Branching on symmetry in a 2-RDM bound: 6 electrons in 6 orbitals of Ti(O)H⁻

Ti(O)H⁻, bent to 120°. It lies in the xy plane. Bond lengths in Å: Ti–O 1.64; Ti–H 1.73. We keep 6 electrons in 6 localized ROHF/def2-SVP orbitals of the triplet, and freeze the other 26. Filled in the mean field: 1 = πz(Ti–O), 2 = π(Ti–O). Half filled: 3 = s(Ti), 4 = dxz(Ti). Empty: 5 = πz*(Ti–O), 6 = σ*(Ti–H).

H = Σ h_pq E_pq + ½ Σ (pq|rs)(E_pq E_rs − δ_qr E_ps), where E_pq = a_p†a_q + b_p†b_q, and a and b annihilate up and down electrons. Our bounds are for this finite model, defined by these rounded integrals, with h_pq = h_qp, (pq|rs) = (qp|rs) = (rs|pq) and all others zero. Repulsion integrals under 3 were replaced by their mean field. All energies are in millihartree.
h11 = −2494, h22 = −2494, h33 = −1150, h44 = −1764, h55 = −1839, h66 = −1667, h14 = −4, h15 = 178, h23 = 14, h26 = 173, h36 = 167, h45 = 4
(11|11) = 634, (11|22) = 578, (11|33) = 207, (11|44) = 319, (11|55) = 390, (11|66) = 358, (22|22) = 637, (22|33) = 207, (22|44) = 318, (22|55) = 373, (22|66) = 372, (33|33) = 270, (33|44) = 311, (33|55) = 293, (33|66) = 286, (44|44) = 662, (44|55) = 576, (44|66) = 546, (55|55) = 599, (55|66) = 528, (66|66) = 545
(12|12) = 29, (14|14) = 4, (15|15) = 76, (16|16) = 6, (23|23) = 3, (24|24) = 3, (25|25) = 6, (26|26) = 66, (34|34) = 12, (35|35) = 6, (36|36) = 21, (45|45) = 23, (46|46) = 20, (56|56) = 18
(11|14) = 6, (11|15) = −110, (11|23) = 3, (11|26) = −88, (11|36) = −25, (11|45) = −4, (22|14) = 5, (22|15) = −94, (22|23) = 5, (22|26) = −104, (22|36) = −26, (22|45) = −3, (33|15) = 29, (33|23) = −5, (33|26) = 29, (33|36) = −20, (44|14) = −12, (44|15) = 86, (44|23) = −19, (44|26) = 78, (44|36) = −75, (44|45) = 3, (55|14) = −8, (55|15) = 61, (55|23) = −17, (55|26) = 47, (55|36) = −72, (66|14) = −5, (66|15) = 50, (66|23) = −16, (66|26) = 52, (66|36) = −69, (66|45) = 9
(12|16) = −8, (12|25) = −8, (12|56) = 8, (14|15) = −6, (14|26) = −4, (14|45) = 7, (15|23) = −7, (15|26) = 59, (15|36) = −14, (16|25) = 6, (16|56) = 4, (23|26) = −7, (23|36) = 6, (24|46) = 7, (25|56) = 3, (26|36) = −14, (26|45) = 3, (34|35) = −4, (34|46) = −5, (34|56) = 4, (35|56) = −4

We want a narrow window on the energy E of the lowest triplet. Does symmetry help more than further positivity conditions? The variational 2-RDM (two-electron reduced density matrix) lower bound, or bootstrap, is a semidefinite program. Its unknowns are the one- and two-body moments (expectation values), and it minimizes ⟨H⟩ under conditions that the true state meets. The moments that it finds, the minimizer, need not be those of any state. They can be taken real, and averaged over spin rotations and the changes of orbitals' signs that leave H unchanged. For an open shell, averaging over rotations makes the program smaller but the bound weaker. We start with the sum rules ⟨N⟩ = 6, ⟨E_pq N⟩ = 6⟨E_pq⟩ and ⟨S²⟩ = 2, and with ⟨O†O⟩ ≥ 0 for every O that removes two electrons (the P condition), adds two (Q) or moves one (G). Our plan from the start is to branch on a symmetry. In the first step we compare that with some cheap conditions, and then we set a target for the gap. At each later step we try further conditions, going on to larger ones, up to a limit, if none gains much. We shortlist them by their results, and from that list keep the cheapest that meets the target, or else the cheapest that gains at least three quarters as much as the best.

For orbital 1, say, α1 = a1†a1, β1 = b1†b1, α1′ = 1 − α1, n1 = E11, m1 = 2 − n1, q1 = n1 − 1, S1 is its spin, and s1 and d1 project on single and double occupation. A configuration lists the number of electrons in each orbital. The upper bound comes from a trial state, here the lowest triplet eigenvector, at −6997.157. Its main configurations, with their weights rounded down, are 221100 96.8%, 111111 1.0%, 121110 0.62%, 021120 0.57%, 201102 0.28%, 211101 0.26%. Numbers are computed in floating point unless they are called proved. Proved bounds are rounded outwards. Unproved energies and gains can be off by 1 in their last digit, as we round them so that they add up. Working uses the printed numbers, an expectation value given without working uses the unrounded moments, and a 0 may be a small number rounded.

Step 1. P, Q and G give −7001.239, which leaves a gap of 4.082. We show a few of the moments, rounded, in units of 10⁻⁴. We mostly pick ones that differ a lot from the trial state's, or that a test below depends on.
moment | meaning | trial state | minimizer
q4 | excess electrons in dxz(Ti) | −1 | −122
s4 | dxz(Ti) singly occupied | 9998 | 9872
m1q4 | holes in πz(Ti–O) times excess electrons in dxz(Ti) | 1 | −230
q4n5 | excess electrons in dxz(Ti) times electrons in πz*(Ti–O) | −1 | −239
q4n6 | excess electrons in dxz(Ti) times electrons in σ*(Ti–H) | −1 | −188
E51² | a pair from πz(Ti–O) to πz*(Ti–O) | −1472 | −1755
E51E62 | electrons from πz(Ti–O) to πz*(Ti–O) and from π(Ti–O) to σ*(Ti–H) | −1983 | −2215
Against the trial state, the minimizer changes the terms of H that move no electrons by +4.41. Among the others, it saves most on moving two electrons from πz(Ti–O) and π(Ti–O) to πz*(Ti–O) and σ*(Ti–H) (−2.65), then a pair from πz(Ti–O) to πz*(Ti–O) (−2.15), then an electron from πz(Ti–O) to πz*(Ti–O) (−1.34).

To find the numbered tests, we scan thousands of simple inequalities at the minimizer, and pick a few that it breaks, favouring short ones with a large estimated gain. For contrast, we sometimes add one that it meets.

(1) X = α4 + β4 + α5 + α6 − 1 takes integer values, so X(X − 1) ≥ 0.
⟨½X(X − 1)⟩ = ⟨1 − α4 − β4 − α5 − α6 + α4β4 + α4α5 + β4α5 + α4α6 + β4α6 + α5α6⟩ = 10000 − 4939 − 4939 − 216 − 142 + 3 + 63 + 34 + 28 + 20 + 45 = −43, which is impossible. The trial state gives 33.

Erdahl's T1 condition is ⟨O†O + OO†⟩ ≥ 0 for any sum O of products of three annihilators. The three-body terms cancel. T2 is like T1, but for products of a creator followed by two annihilators. T2′ extends T2 by letting each of its two squares add its own single annihilators, on any of the same orbitals, to O. Braces limit O to some orbitals. Three sets in braces give the orbitals for each of O's three factors. Doublet or quartet limits O to that spin. We can ask that a few orbitals have a positive reduced density matrix, with only the electron numbers and spins that the other orbitals can complete. Its higher moments are new unknowns, shared with any other condition on those orbitals.
A condition's cost is its number of Lagrange multipliers: one for an equation or inequality, and r(r + 1)/2 for each spin block with r rows, which makes 2034 for P, Q and G. Its least eigenvalue is that of its matrix at the current minimizer, in the moments' units, with a row for each distinct product of operators. Its gain is the rise in the bound when we add it and solve again. A density matrix has a row for each allowed state. Higher moments are chosen to make the least eigenvalue as large as possible, even where kept conditions share them.
To search for good orbitals for a type of condition, we estimate the gains of many choices, solve with up to three of the most promising, and list the best. Other candidates may just take the orbitals of a numbered test. In all we solve with 11 conditions, and list 6.
condition | cost | least eigenvalue | gain
(1) for every choice of orbitals | 60 | – | 0.255
quartet T2 on {5,6}†{1,5,6}{2,5,6} | 78 | −5.5 | 0.027
T2′ on {3,6} | 81 | −38 | 0.058
density matrix of {4,5,6} | 103 | −1.6 | 0.257
doublet T1 on {1,5}{2,3}{3,6} | 105 | −41 | 0.775
quartet T2 on {2,3,4,6} | 300 | −18 | 0.151

Now consider symmetry. Every term of H changes the number of electrons in {1,4,5} by an even amount, so an eigenstate can be taken to have a definite parity there, which is that of the number of singly occupied orbitals.
{1,4,5} is odd in the trial state, which requires four inequalities. The minimizer does worst on 1 + s1 − s4 − s5 ≥ 0, with ⟨1 + s1 − s4 − s5⟩ = 10000 + 224 − 9872 − 235 = 117, which passes this test.

We can add the density matrix of such a set with both parities, or branch: solve once with only its even states and once with only its odd ones, and take the lower of the two bounds.
orbitals | both parities | even | odd | gain
{1,4,5} | −7000.260 | −6890.032 | −6998.798 | 2.441
As planned, we branch on {1,4,5}, which gains more than the best of the conditions above, though we put a low cap on their cost. The density matrix with both parities already gives 0.979 of that gain. Adding all of T1 instead would gain 2.148 at a cost of 2695. The even branch is already above the trial state, so only the odd one needs more work, and its gap is 1.641. We set a target of 0.15. From now on, a density matrix keeps only the states that can occur in that branch.

Step 2.
moment | meaning | trial state | minimizer
d6 | σ*(Ti–H) doubly occupied | 35 | 68
q4 | excess electrons in dxz(Ti) | −1 | −49
S3·S5 | spin correlation of s(Ti) and πz*(Ti–O) | 14 | 50
E63 | an electron from s(Ti) to σ*(Ti–H) | 48 | −10
E63² | a pair from s(Ti) to σ*(Ti–H) | −6 | −64

The negative eigenvalues of the whole T1 matrix, over spin orbitals, add up to −913 in those units, with most weight on products of the orbitals 246 (11%), 126 (7%), 236 (6%) and 135 (6%). Those of T2 add up to −2879, led by 6†26 (4%), 3†26 (4%), 4†26 (4%) and 6†36 (3%).

(2) This tests the amplitude for moving a pair from s(Ti) to σ*(Ti–H) with the T1 operators u = a2a3b3, v = a2b3a6 and w = a2a6b6, writing (u,v) for ⟨u†v + vu†⟩.
(u,u) = ⟨α2α3β3 + α2′α3′β3′⟩ = ⟨α2′ − α2′α3 − α2′β3 + α3β3⟩ = 121 − 75 − 70 + 36 = 12
(v,v) = ⟨α2β3α6 + α2′β3′α6′⟩ = ⟨α2′ − α2′β3 − α2′α6 + β3α6⟩ = 121 − 70 − 118 + 80 = 13
(w,w) = ⟨α2α6β6 + α2′α6′β6′⟩ = ⟨α2′ − α2′α6 − α2′β6 + α6β6⟩ = 121 − 118 − 55 + 68 = 16
(u,v) = ⟨a6†a3α2′ − a6†a3β3⟩ = −1 − (−26) = 25
(u,w) = ⟨a6†b6†b3a3⟩ = −32
(v,w) = ⟨b6†b3α2′ − b6†b3α6⟩ = 12 − 12 = 0
For O = u − v + w, (O,O) = 12 + 13 + 16 − 2(25) + 2(−32) − 2(0) = −73, which is impossible. The trial state gives 7.2.

(3) W = 5 S2·S6 − 3 S4·S6 vanishes unless σ*(Ti–H) has an unpaired electron. If only orbital 2 has one too, W ≥ −15/4, and if only 4 has, W ≥ −¾. If both have, W is ½ in the quartet and −4 or 3 in the doublets. So W ≥ −4 s6.
⟨4 s6 + 5 S2·S6 − 3 S4·S6⟩ = 4(116) + 5(−94) − 3(25) = −81, which is impossible. The trial state gives 106. Mixing in 81/187 ≈ 43% of the trial state would repair it, so alone it can close at most that much of the gap.

(4) An orbital that is empty or doubly occupied acts as a spin ½ (Anderson's pseudospin), which adding a pair flips. W = ¼[(n3 − 1)(n6 − 1) − (E36² + E63²)] is a product of the pseudospins of s(Ti) and σ*(Ti–H). It is ¼ or −¾ if neither is singly occupied, and otherwise 0. So W ≤ ¼(1 − s3).
⟨¼(1 − s3) − W⟩ = ⟨¼ + ¼ q3 − ¼ s3 − ¼ q3n6 + ½ E63²⟩ = 2500 + ¼(27) − ¼(9954) − ¼(52) + ½(−64) = −26.75, which is impossible. The trial state gives 2.4.

We solve with 19 conditions, and list 11.
condition | cost | least eigenvalue | gain
(3) alone | 1 | – | 0.050
(4) alone | 1 | – | 0.064
(2) with any coefficients | 6 | −28 | 0.115
density matrix of {3,6} | 15 | −14 | 0.137
T2 on {3,6} | 39 | −18 | 0.083
density matrix of {2,3,6} | 49 | −17 | 0.654
density matrix of {2,4,6} | 103 | −4.0 | 0.436
doublet T1 on {1,5}{2,3}{3,6} | 105 | −45 | 0.286
T2′ on {2,6}†{3,6}{3,6} | 108 | −28 | 0.206
doublet T2 on {2,4,6}†{2,3,6}{2,3,6} | 378 | −45 | 0.391
T1 on {2,6}{2,3,5}{1,2,3,5} | 396 | −37 | 0.554
We keep the density matrix of {2,3,6}, and the gap falls to 0.987.

Step 3.
moment | meaning | trial state | minimizer
d6 | σ*(Ti–H) doubly occupied | 35 | 47
S1·S3 | spin correlation of πz(Ti–O) and s(Ti) | −10 | −54
S3·S5 | spin correlation of s(Ti) and πz*(Ti–O) | 14 | 47
S4·S6 | spin correlation of dxz(Ti) and σ*(Ti–H) | 13 | 41
E61E52 | electrons from πz(Ti–O) to σ*(Ti–H) and from π(Ti–O) to πz*(Ti–O) | 836 | 743

The negative eigenvalues of T1 add up to −801, led by 246 (13%), 146 (7%), 135 (6%) and 245 (6%). Those of T2 add up to −2656, led by 4†26 (4%), 3†26 (3%), 3†15 (3%) and 6†46 (3%).

(5) The spin of dxz(Ti) can couple to σ*(Ti–H) only while that holds one electron, and S4·S6 is −¾ in a singlet and ¼ in a triplet. So S4·S6 ≤ ¼ s6.
⟨¼ s6 − S4·S6⟩ = ¼(146) − 41 = −4.5, which is impossible. The trial state gives 24.9.

(6) The spin of πz(Ti–O) can't pair fully with s(Ti) and πz*(Ti–O) at once. They have spin j ≤ 1, and its product with a spin ½ is at least −(j + 1)/2. So S1·(S3 + S5) ≥ −s1.
⟨s1 + S1·S3 + S1·S5⟩ = 197 + (−54) + (−125) = 18, so it holds. The trial state gives 52.

We solve with 24 conditions, and list 11.
condition | cost | least eigenvalue | gain
(5) for every choice of orbitals | 30 | – | 0.002
doublet T2 on {1,4}†{2,6}{2,6} | 36 | −41 | 0.058
T2 on {1,2} | 39 | 65 | 0.000
density matrix of {2,4,6} | 103 | −4.1 | 0.177
T1 on {1,5}{2,3}{3,6} | 126 | −25 | 0.123
T2′ on {2,6}†{4}{2,3,6} | 231 | −48 | 0.121
T1 on {2,6}{2,3,5}{1,2,3,5} | 396 | −26 | 0.136
density matrices of {1,3,4}, {2,4,6}, {3,4,5} and {3,5,6} | 412 | −4.1 | 0.255
quartet T2 on {1,2,3,4,6}†{1,5,6}{2,5,6} | 465 | −12 | 0.030
T2′ on {2,3,5,6}†{2,4}{4,6} | 819 | −46 | 0.147
T1 on {2,3,4,5,6} | 875 | −47 | 0.199
We keep the density matrices of {1,3,4}, {2,4,6}, {3,4,5} and {3,5,6}, and the gap falls to 0.732.

Step 4.
moment | meaning | trial state | minimizer
S1·S3 | spin correlation of πz(Ti–O) and s(Ti) | −10 | 11
S2·S3 | spin correlation of π(Ti–O) and s(Ti) | −16 | −33
S3·S5 | spin correlation of s(Ti) and πz*(Ti–O) | 14 | 41
E62² | a pair from π(Ti–O) to σ*(Ti–H) | −1009 | −1064
E61E52 | electrons from πz(Ti–O) to σ*(Ti–H) and from π(Ti–O) to πz*(Ti–O) | 836 | 726
Against the trial state, the minimizer changes the terms of H that move no electrons by +1.48. Among the others, it saves most on moving two electrons from πz(Ti–O) and π(Ti–O) to πz*(Ti–O) and σ*(Ti–H) (−0.39), then a pair from π(Ti–O) to σ*(Ti–H) (−0.36), then an electron from s(Ti) to σ*(Ti–H) (−0.35).

The negative eigenvalues of T1 add up to −602, led by 135 (11%), 236 (9%), 145 (8%) and 235 (7%). Those of T2 add up to −1938, led by 3†15 (4%), 4†26 (3%), 5†36 (2%) and 5†35 (2%).

(7) X = α1′ + α3 − α5 takes integer values, so X(X − 1) ≥ 0.
⟨½X(X − 1)⟩ = ⟨α5 + α1′α3 − α1′α5 − α3α5⟩ = 168 + 75 − 158 − 94 = −9, which is impossible. The trial state gives 4.3. So alone it can close at most 9/13.3 ≈ 68% of the gap.

(8) While s(Ti) holds one electron, the other orbitals have spin ½ or 3/2, to make 1 in all. Then S3·S = ½(S² + S3² − (S − S3)²) is 1 or −½. So S3·S ≤ s3.
⟨S3·S⟩ = ⟨¾ s3 + S1·S3 + S2·S3 + S3·S4 + S3·S5 + S3·S6⟩ = ¾(9986) + 11 + (−33) + 2469 + 41 + 17 = 9994.5
⟨s3 − S3·S⟩ = 9986 − 9994.5 = −8.5, which is impossible. The trial state gives 4.7. So alone it can close at most 8.5/13.2 ≈ 64% of the gap.

We solve with 13 conditions, and list 8.
condition | cost | least eigenvalue | gain
(8) alone | 1 | – | 0.019
(7) alone | 1 | – | 0.023
T2 on {1,2} | 39 | 66 | 0.000
(7) for every choice of orbitals | 60 | – | 0.023
doublet T2 on {3,6}†{1,5}{4,5} | 105 | −35 | 0.158
T1 on {1,5}{2,3}{3,6} | 126 | −29 | 0.183
density matrix of {1,3,5,6} | 659 | −1.1 | 0.311
T2′ on {1,5}†{3,4,6}{2,3,4,6} | 981 | −26 | 0.212
The last addition has raised the gain of T1 on {1,5}{2,3}{3,6} from 0.123 to 0.183. We keep the density matrix of {1,3,5,6}, and the gap falls to 0.421.

Step 5. The unit is now 10⁻⁵.
moment | meaning | trial state | minimizer
q4 | excess electrons in dxz(Ti) | −5 | −130
s4 | dxz(Ti) singly occupied | 99978 | 99855
E62² | a pair from π(Ti–O) to σ*(Ti–H) | −10090 | −10549
E12E43 | electrons from π(Ti–O) to πz(Ti–O) and from s(Ti) to dxz(Ti) | 1 | 316
E61E52 | electrons from πz(Ti–O) to σ*(Ti–H) and from π(Ti–O) to πz*(Ti–O) | 8359 | 7738

The negative eigenvalues of T1 add up to −3515, led by 246 (10%), 245 (9%), 135 (8%) and 134 (7%). Those of T2 add up to −11510, led by 4†15 (4%), 1†24 (3%), 3†26 (3%) and 4†16 (3%).

(9) This tests the amplitude for moving two electrons from π(Ti–O) and s(Ti) to πz(Ti–O) and dxz(Ti) with the T1 operators u = a1a4b4, v = a2a3b4, w = a2b3a4 and x = a1a3b3.
(u,u) = ⟨α1α4β4 + α1′α4′β4′⟩ = ⟨α1′ − α1′α4 − α1′β4 + α4β4⟩ = 16
(v,v) = ⟨α2α3β4 + α2′α3′β4′⟩ = ⟨α2′ − α2′α3 − α2′β4 + α3β4⟩ = 16689
(w,w) = ⟨α2β3α4 + α2′β3′α4′⟩ = ⟨α2′ − α2′β3 − α2′α4 + β3α4⟩ = 16665
(x,x) = ⟨α1α3β3 + α1′α3′β3′⟩ = ⟨α1′ − α1′α3 − α1′β3 + α3β3⟩ = 103
(u,v) = ⟨a1†a4†a3a2⟩ = 94
(u,w) = ⟨−a1†b4†b3a2⟩ = −64
(u,x) = ⟨a4†b4†b3a3⟩ = −4
(v,w) = ⟨−a3†b4†b3a4⟩ = 16603
(v,x) = ⟨a2†b4†b3a1⟩ = 180
(w,x) = ⟨−a2†a4†a3a1⟩ = 131
For O = 4u − 2v + 2w + x, (O,O) = 16(16) + 4(16689) + 4(16665) + 103 − 16(94) + 16(−64) + 8(−4) − 8(16603) − 4(180) + 4(131) = −1805, which is impossible. The trial state gives 589.

We solve with 23 conditions, and list 10.
condition | cost | least eigenvalue | gain
T1 on {1,2}{3,4}{3,4} | 39 | −74 | 0.008
density matrix of {1,3,4,5} | 228 | −8.4 | 0.081
T1 on {3,4}{1,3,6}{3,4,5} | 259 | −94 | 0.042
T2 on {2,3,4} | 423 | −55 | 0.000
T1 on {1,3,4,5,6} | 875 | −118 | 0.059
T2′ on {1,5}†{3,4,6}{2,3,4,6} | 981 | −122 | 0.021
T2′ on {1,3,5,6}†{4,5}{3,4,5} | 981 | −93 | 0.028
doublet T2 on {1,2,4,5}†{3,6}{2,3,4} | 990 | −185 | 0.061
T2 on {2,3,4,6}†{1,4,5}{3,4,5} | 1896 | −195 | 0.083
all of T1 | 2695 | −256 | 0.175
The last addition has cut the gain of T2′ on {1,5}†{3,4,6}{2,3,4,6} from 0.212 to 0.021. We keep all of T1, and the gap falls to 0.246.

Step 6.
moment | meaning | trial state | minimizer
q4 | excess electrons in dxz(Ti) | −5 | −57
s4 | dxz(Ti) singly occupied | 99978 | 99923
S1·S3 | spin correlation of πz(Ti–O) and s(Ti) | −95 | −59
E51² | a pair from πz(Ti–O) to πz*(Ti–O) | −14718 | −15019
E62² | a pair from π(Ti–O) to σ*(Ti–H) | −10090 | −10394

The negative eigenvalues of T2 add up to −412, led by 4†15 (6%), 3†26 (5%), 5†45 (4%) and 4†26 (4%).

We solve with 8 conditions, and list 5.
condition | cost | least eigenvalue | gain
density matrix of {1,3,4,5} | 228 | −2.1 | 0.037
T2 on {1,2,3} | 423 | 68 | 0.000
density matrices of {1,2,3,4} and {1,3,4,5} | 887 | −2.1 | 0.040
T2 on {2,3,4,6}†{1,4,5}{3,4,5} | 1896 | −7.7 | 0.001
all of T2 | 27531 | −32 | 0.054
We keep all of T2, and the gap falls to 0.192.

We stop here, as the conditions have grown too costly.

The bound falls short of the target. Without branching, the same additions and the density matrix of {1,4,5} with both parities would leave 0.222. For comparison, the odd branch would leave 0.475 with all of T1 at a cost of 2695, or 0.100 with all of T2′ at a cost of 30201.

For the member of the multiplet with Sz = S, which S₊ annihilates, instead of the average over rotations, P, Q and G alone would cost 5772 and leave an energy gap of 0.127.

For the conditions that we kept, the Lagrange multipliers write H as a constant plus terms with nonnegative expectation values (a sum-of-squares certificate, too long to print). Rounding them and the trial state, checking in exact arithmetic and rounding the result outwards proves that the even branch is at least −6890.033, and that −6997.349 ≤ E ≤ −6997.156.
Evaluating the certificate in the trial state shows where the remaining gap is, rounded so as to add up: 0.002 in P, 0.008 in Q, 0.083 in G, 0.005 in the density matrix of {1,4,5}, 0.004 in the density matrix of {2,3,6}, 0.007 in the density matrices of {1,3,4}, {2,4,6}, {3,4,5} and {3,5,6}, 0.006 in the density matrix of {1,3,5,6}, 0.014 in all of T1 and 0.063 in all of T2.